Ground-state bootstrap of coupled anharmonic modes

On the whole of ℝ², with ħ = 1, H = ½(p_x² + p_y²) + V and
  V = −0.5x² + x⁴ − y² + y⁴ + 0.25x²y² − 0.5x³.
Bound the ground energy E₀ on both sides.

Bounds, including derived ones, are rounded outwards (lower ones down, upper ones up). Widths, growth factors and percentages come from the printed numbers, and keep two significant digits.

The ground state is invariant under y → −y. The partial derivatives of V are
  V_x = 4x³ + 0.5xy² − 1.5x² − x
  V_y = 0.5x²y + 4y³ − 2y
Stationarity, ⟨[H, O]⟩ = 0, gives
  O = xp_x: ⟨p_x²⟩ = 4⟨x⁴⟩ + 0.5⟨x²y²⟩ − 1.5⟨x³⟩ − ⟨x²⟩
  O = yp_y: ⟨p_y²⟩ = 0.5⟨x²y²⟩ + 4⟨y⁴⟩ − 2⟨y²⟩
  O = p_x: 4⟨x³⟩ + 0.5⟨xy²⟩ − 1.5⟨x²⟩ − ⟨x⟩ = 0
So E₀ = ⟨ε⟩, with ε = 3x⁴ + 0.75x²y² + 3y⁴ − 1.25x³ − x² − 2y².

Every state has ⟨O†O⟩ ≥ 0, and the ground state also has ⟨O†[H, O]⟩ ≥ 0, as O cannot lower its energy. For O = ∂_x + W, with a polynomial W, these are ⟨P⟩ ≥ 0 and ⟨N⟩ ≥ 0, where
  P = xV_x + W² − W_x, N = ½V_xx − 2WV_x + 0.5|∇W|², and likewise in the other variables.

From below:
  O = ∂_x − 0.2 + x + 0.1x² + 0.1y²: P₁ = 4.01x⁴ + 0.52x²y² + 0.01y⁴ − 1.3x³ + 0.2xy² − 0.04x² − 0.04y² − 0.6x − 0.96
  O = ∂_y + 0.8y: P₂ = 0.5x²y² + 4y⁴ − 1.36y² − 0.8
  ε − 0.5P₁ − 0.5P₂ = 0.995x⁴ + 0.24x²y² + 0.995y⁴ − 0.6x³ − 0.1xy² − 0.98x² − 1.3y² + 0.3x + 0.88
This equals 0.19 + vᵀGv, where the positive pivots of G's Gaussian elimination show that it is a sum of squares:
  v = (y², x², x, 1), G = [0.995, 0.12, −0.05, −0.65; 0.12, 0.995, −0.3, −0.55; −0.05, −0.3, 0.12, 0.15; −0.65, −0.55, 0.15, 0.69], pivots ≈ 1.0, 0.98, 0.029, 0.019
Hence E₀ ≥ 0.19.

From above:
  O = ∂_x + 2.7x: N₃ = −21.6x⁴ − 2.7x²y² + 8.1x³ + 11.4x² + 0.25y² − 1.5x + 3.145
  O = ∂_y + 2.9y: N₄ = −2.9x²y² − 23.2y⁴ + 0.25x² + 17.6y² + 3.205
  −ε − 0.17N₃ − 0.14N₄ − 0.09V_x = 0.672x⁴ + 0.115x²y² + 0.248y⁴ − 0.487x³ − 0.045xy² − 0.838x² − 0.5065y² + 0.345x − 0.98335
This equals −1.52 + vᵀGv:
  v = (y², x², x, 1), G = [0.248, 0.0575, −0.0225, −0.25325; 0.0575, 0.672, −0.2435, −0.47; −0.0225, −0.2435, 0.102, 0.1725; −0.25325, −0.47, 0.1725, 0.53665], pivots ≈ 0.25, 0.66, 0.014, 0.021
Hence E₀ ≤ 1.52.

Give weight 1 to x and y and weight 2 to each momentum. Both conditions, for all O up to a total weight, and stationarity, for products of two such O, form a semidefinite program in the moments. Its least and greatest ⟨H⟩ bound E₀, and its duals are checked exactly. The width between the bounds is relative to the zero-point energy, E₀ − min V ≈ 1.21.

constraints | free moments | lower | upper | width | seconds
⟨V⟩ with position moments only | 8 | −0.3704 | none | — | 0.03
weight 2, without ⟨O†[H, O]⟩ ≥ 0 | 7 | 0.23 | none | — | 0.03
weight 2 (8 operators) | 10 | 0.23 | 1.49 | 1.0 | 0.05
weight 3 (16 operators) | 20 | 0.831 | 0.96 | 0.11 | 0.1
weight 4 (30 operators) | 30 | 0.842413 | 0.8462 | 0.0031 | 0.2
weight 5 (50 operators) | 48 | 0.84248276 | 0.842495 | 1.0×10⁻⁵ | 0.9
weight 6 (80 operators) | 65 | 0.84248306 | 0.84248318 | 9.9×10⁻⁸ | 3

Trial states give E₀ ≤ 0.84289 (Hartree product) and E₀ ≤ 0.84248308 (44 oscillator states a variable). The bootstrap's upper bound passes the first at weight 5.

With constraints left out at weight 4, each bound's distance from the opposite end of the best interval, [0.84248306, 0.84248308], grows by the factor in brackets:

restriction | lower | upper
momenta appear in no product | 0.823 (×280) | 1.49 (×170)
no product of two momenta | 0.84186 (×8.9) | 0.8463 (×1.0)
⟨O†O⟩ only without momenta | 0.35 (×7000) | 1.09 (×67)
⟨O†[H, O]⟩ ≥ 0 only to weight 3, stationarity kept | 0.831 (×160) | 0.96 (×32)
no O of weight 4 acts on x | 0.8382 (×61) | 0.901 (×16)

The same constraints bound other means. The further columns are uncertified.

mean of | certified at weight 4 | a loose optimum at weight 2, without ⟨O†[H, O]⟩ ≥ 0 | Hartree product state
x | [0.1754, 0.1773] | 0.15 | 0.18
x² | [0.3560, 0.3584] | 0.51 | 0.36
y² | [0.3674, 0.3723] | 0.61 | 0.37
x²y² | [0.1276, 0.1312] | 0.31 | 0.13
x⁴ | [0.3359, 0.3371] | 0.30 | 0.34
p_x² | [0.7976, 0.7990] | 0.52 | 0.80

O = y − 0.01xy − 0.01x²y − 0.1y³ has zero mean, ⟨O[H, O]⟩ ≤ 0.4008 and ⟨O²⟩ ≥ 0.2992, so E₁ − E₀ ≤ 1.340 (diagonalization gives 1.316). A Gaussian with variances 0.31 and 0.34, centred at (0.17, 0), gives E₀ ≤ 0.8985, above the best upper bound by 4.6% of the zero-point energy. The harmonic approximation min V + ½Σω, with min V ≈ −0.370 and ω ≈ 1.54, 1.93, gives 1.365, which is provably too high.